4 to 15 fermions held together by a power-law potential in two dimensions

N identical fermions move in the two-dimensional continuum at zero total momentum, with H = Σpᵢ²/2m + Σv(rᵢⱼ) over all pairs and v(r) = r⁴. Units are ħ = m = 1. All have the same spin. Bound the bottom E of the spectrum for N = 4, 6, 9 and 15.

Bounds are rounded outwards (lower ones down, upper ones up), with each boson energy in the summary rounded up; error margins can move even an exact value by one in its last digit. Gaps come from the printed numbers.

Pairs. At zero total momentum H is the sum over pairs of ap² + v with a = 2/N (Hall–Post), so an even pair is above that operator's lowest even level, and an odd pair above its lowest odd one. Here every pair is odd.
Stars. H is also half the sum, over each choice of a central particle, of the others moving independently around it in ap² + v with a = 1/(N − 1) (Lévy-Leblond). They must fill its levels by Pauli's rule. Let Fₙ be the sum of the lowest n states; labels such as 1p count the levels within a partial wave. A spin state with n particles then contributes [(N − n)Fₙ + nFₙ₋₁]/2.
Upper bounds come from determinants of oscillator orbitals, the lowest being exp(−r²/2s), filled in the order x, y, xx, xy, …. With Q quanta, their internal kinetic energy is (Q + (N − 1))/2s, and their potential energy is a sum of Talmi integrals Iₖ, the means of v in the densities r²ᵏ exp(−r²/2s). As v is convex in r², any tangent α + λr² lies below it, and that solvable problem bounds E from the same side (envelope theory).

N = 4. At a = 1/2 the even and odd levels are at least 1.477 and 3.398. So E ≥ 6 × 3.398 ≥ 20.38. At a = 1/3 the lowest states are at or above 1.127 (1s) and 2.593 (1p ×2), so E ≥ 2 F₃ = 2 × 6.313 ≥ 12.62. The determinant has Q = 4 and ⟨H⟩ = 3.5/s + (25/4)I₁ − (5/2)I₂ + (9/4)I₃. At s = 0.203, I₀, I₁, … ≈ 0.32967, 0.98902, 1.9780, 3.2967, so ⟨H⟩ ≈ 17.241 + 8.654 and E ≤ 25.90. The tangent at r = 1.05 has α ≈ −1.216 and λ ≈ 2.205, so E ≥ 6α + 7√(8λ) ≥ 22.10.

N = 6. At a = 1/3 the even and odd levels are at least 1.127 and 2.593. So E ≥ 15 × 2.593 ≥ 38.89. At a = 1/5 the lowest states are at or above 0.801 (1s), 1.844 (1p ×2) and 3.053 (1d ×2), so E ≥ 3 F₅ = 3 × 10.595 ≥ 31.78. The determinant has Q = 8 and ⟨H⟩ = 6.5/s + 15I₁ − 9I₂ + 9I₃. At s = 0.171, I₀, I₁, … ≈ 0.23393, 0.70178, 1.4036, 2.3393, so ⟨H⟩ ≈ 38.01 + 18.95 and E ≤ 56.96. The tangent at r = 1.02 has α ≈ −1.0824 and λ ≈ 2.0808, so E ≥ 15α + 13√(12λ) ≥ 48.72.

N = 9. At a = 2/9 the even and odd levels are at least 0.860 and 1.979. So E ≥ 36 × 1.979 ≥ 71.24. At a = 1/8 the lowest states are at or above 0.586 (1s), 1.348 (1p ×2), 2.232 (1d ×2), 2.382 (2s) and 3.210 (1f ×2), so E ≥ 4.5 F₈ = 4.5 × 16.548 ≥ 74.46. The determinant has Q = 17 and ⟨H⟩ = 12.5/s + (285/8)I₁ − 39I₂ + (459/8)I₃ − (147/4)I₄ + (75/4)I₅. At s = 0.139, I₀, I₁, … ≈ 0.1546, 0.4637, 0.9274, 1.546, 2.319, 3.246, so ⟨H⟩ ≈ 89.93 + 44.69 and E ≤ 134.62. The tangent at r = 1.01 has α ≈ −1.0406 and λ ≈ 2.0402, so E ≥ 36α + 25√(18λ) ≥ 114.03.

N = 15. At a = 2/15 the even and odd levels are at least 0.611 and 1.407. So E ≥ 105 × 1.407 ≥ 147.7. At a = 1/14 the lowest states are at or above 0.403 (1s), 0.928 (1p ×2), 1.536 (1d ×2), 1.640 (2s), 2.210 (1f ×2), 2.377 (2p ×2), 2.939 (1g ×2) and 3.152 (2d ×2), so E ≥ 7.5 F₁₄ = 7.5 × 28.327 ≥ 212.4. The determinant has Q = 40 and ⟨H⟩ ≈ 27/s + 10480 s². At s = 0.109, ⟨H⟩ ≈ 247.71 + 124.51 and E ≤ 372.3. The tangent at r = 0.998 has α ≈ −0.9920 and λ ≈ 1.992, so E ≥ 105α + 54√(30λ) ≥ 313.2.

Summary. The first bound puts every pair in the even level. The gap is between the best lower bound and the upper one, relative to the trial state's kinetic energy.
N | no Pauli rule | parity | stars | envelope | upper bound | gap
4 | 8.86 | 20.38 | 12.62 | 22.10 | 25.90 | 22% (envelope)
6 | 16.90 | 38.89 | 31.78 | 48.72 | 56.96 | 22% (envelope)
9 | 30.96 | 71.24 | 74.46 | 114.03 | 134.62 | 23% (envelope)
15 | 64.1 | 147.7 | 212.4 | 313.2 | 372.3 | 24% (envelope)
Subtracting the energy of a Gaussian state of as many bosons proves that antisymmetry costs at least 22.10 − 9.01 = 13.09 for N = 4, 48.72 − 17.18 = 31.54 for N = 6, 114.03 − 31.45 = 82.58 for N = 9 and 313.2 − 65.3 = 247.9 for N = 15.